Sharing the kinetic energy among the terms of the potential −0.5/√r + r^(3/2) in two dimensions

In the continuum in two dimensions, H = −∇² + V(r) (ħ = 1, mass ½), with V(r) = −0.5/√r + r^(3/2). Bound the lowest level E for |m| = 1, |m| = 2 and |m| = 4 by splitting H into two one-term problems. Errors, in brackets, are relative to the kinetic energy.

Bounds are rounded outwards (lower ones down, upper ones up), and the scaled levels ε are rounded down. Errors come from the printed numbers.

Give each term a share x of T = −∇². The lowest level of a sum is at least the sum of the lowest levels, which by scaling are 0.5^(4/3) ε/x^(1/3) for −0.5/√r and x^(3/7) ε for r^(3/2). Each ε is the level for coefficients of unit size. It depends on λ, where the centrifugal term is (λ² − ¼)/r². Validated node counts bound ε from below. The best shares make ⟨T⟩ equal in the pieces' own ground states. Next, λ²/r² can have its own shares y, so that a piece's kinetic part is proportional to x(−d²/dr² − 1/(4r²)) + yλ²/r², and its own λ is λ√(y/x). The best y make the pieces agree on ⟨1/r²⟩ too. Moments are uncertified, as is a piece's slack, which is its energy in the true state minus its lowest level. Errors are measured from the middle of the true level's interval.

For |m| = 1, λ = 1, and the true level has 3.061714 < E < 3.061715, ⟨T⟩ ≈ 1.56 and ⟨1/r²⟩ ≈ 0.812. With ε = −0.34284 and 3.49335, equal shares give −0.171 + 2.596, or E ≥ 2.42 (41%), and ⟨T⟩ ≈ 0.114 and 2.22. Shares 0.0704 and 0.9296 give −0.32950 + 3.38575, or E ≥ 3.0562 (0.35%), with ⟨T⟩ ≈ 1.56 and 1.56, and ⟨1/r²⟩ ≈ 0.961 and 0.803. With both kinds of share:
term | x | y | own λ | ε | level | ⟨1/r²⟩ | share of slack
−0.5/√r | 0.043 | 0.0943 | 1.4809 | −0.288347 | −0.32663 | 0.814 | 95%
r^(3/2) | 0.957 | 0.9057 | 0.97283 | 3.45146 | 3.38705 | 0.813 | 5%
This sums to E ≥ 3.0604 (0.084%), so y removes 76% of the error. The radial function r exp(−½(r/b)²) has ⟨H⟩ ≈ 2/b² − 0.459531/√b + 1.60836b^(3/2). At b = 1.13 that is 1.56629 − 0.43229 + 1.93197, so E ≤ 3.0660 (0.27%). The radial function r exp(−½(r/b)^1.8) has ⟨H⟩ ≈ 1.61313155/b² − 0.4383174/√b + 1.8885972b^(3/2). At b = 1.02 that is 1.5504917 − 0.4339989 + 1.9455375, so E ≤ 3.06204 (0.021%).

For |m| = 2, λ = 2, and the true level has 4.615042 < E < 4.615043, ⟨T⟩ ≈ 2.19 and ⟨1/r²⟩ ≈ 0.374. With ε = −0.248875 and 4.98674, equal shares give −0.124 + 3.705, or E ≥ 3.58 (47%), and ⟨T⟩ ≈ 0.0830 and 3.18. Shares 0.0429 and 0.9571 give −0.28213 + 4.89391, or E ≥ 4.6117 (0.15%), with ⟨T⟩ ≈ 2.19 and 2.19, and ⟨1/r²⟩ ≈ 0.418 and 0.373. With both kinds of share:
term | x | y | own λ | ε | level | ⟨1/r²⟩
−0.5/√r | 0.023 | 0.0517 | 2.9986 | −0.200649 | −0.279998 | 0.374
r^(3/2) | 0.977 | 0.9483 | 1.9704 | 4.9437 | 4.894645 | 0.374
This sums to E ≥ 4.61464 (0.018%), so y removes 88% of the error. The radial function r² exp(−½(r/b)^1.9) has ⟨H⟩ ≈ 2.6625333/b² − 0.391178/√b + 2.416616b^(3/2). At b = 1.1 that is 2.200441 − 0.372974 + 2.788025, so E ≤ 4.61550 (0.021%).

For |m| = 4, λ = 4, and the true level has 7.466877 < E < 7.466878, ⟨T⟩ ≈ 3.38 and ⟨1/r²⟩ ≈ 0.171. With ε = −0.170467 and 7.78024, equal shares give −0.085 + 5.781, or E ≥ 5.69 (53%), and ⟨T⟩ ≈ 0.0568 and 4.95. Shares 0.0233 and 0.9767 give −0.23685 + 7.70203, or E ≥ 7.4651 (0.053%), with ⟨T⟩ ≈ 3.39 and 3.38, and ⟨1/r²⟩ ≈ 0.184 and 0.171. With both kinds of share:
term | x | y | own λ | ε | level | ⟨1/r²⟩
−0.5/√r | 0.011 | 0.026 | 6.1496 | −0.13211 | −0.235739 | 0.172
r^(3/2) | 0.989 | 0.974 | 3.9696 | 7.73911 | 7.702510 | 0.171
This sums to E ≥ 7.46677 (0.0032%), so y removes 94% of the error. The radial function r⁴ exp(−½(r/b)^1.9) has ⟨H⟩ ≈ 4.332462/b² − 0.3338667/√b + 3.653252b^(3/2). At b = 1.13 that is 3.392953 − 0.314075 + 4.388310, so E ≤ 7.46719 (0.0092%).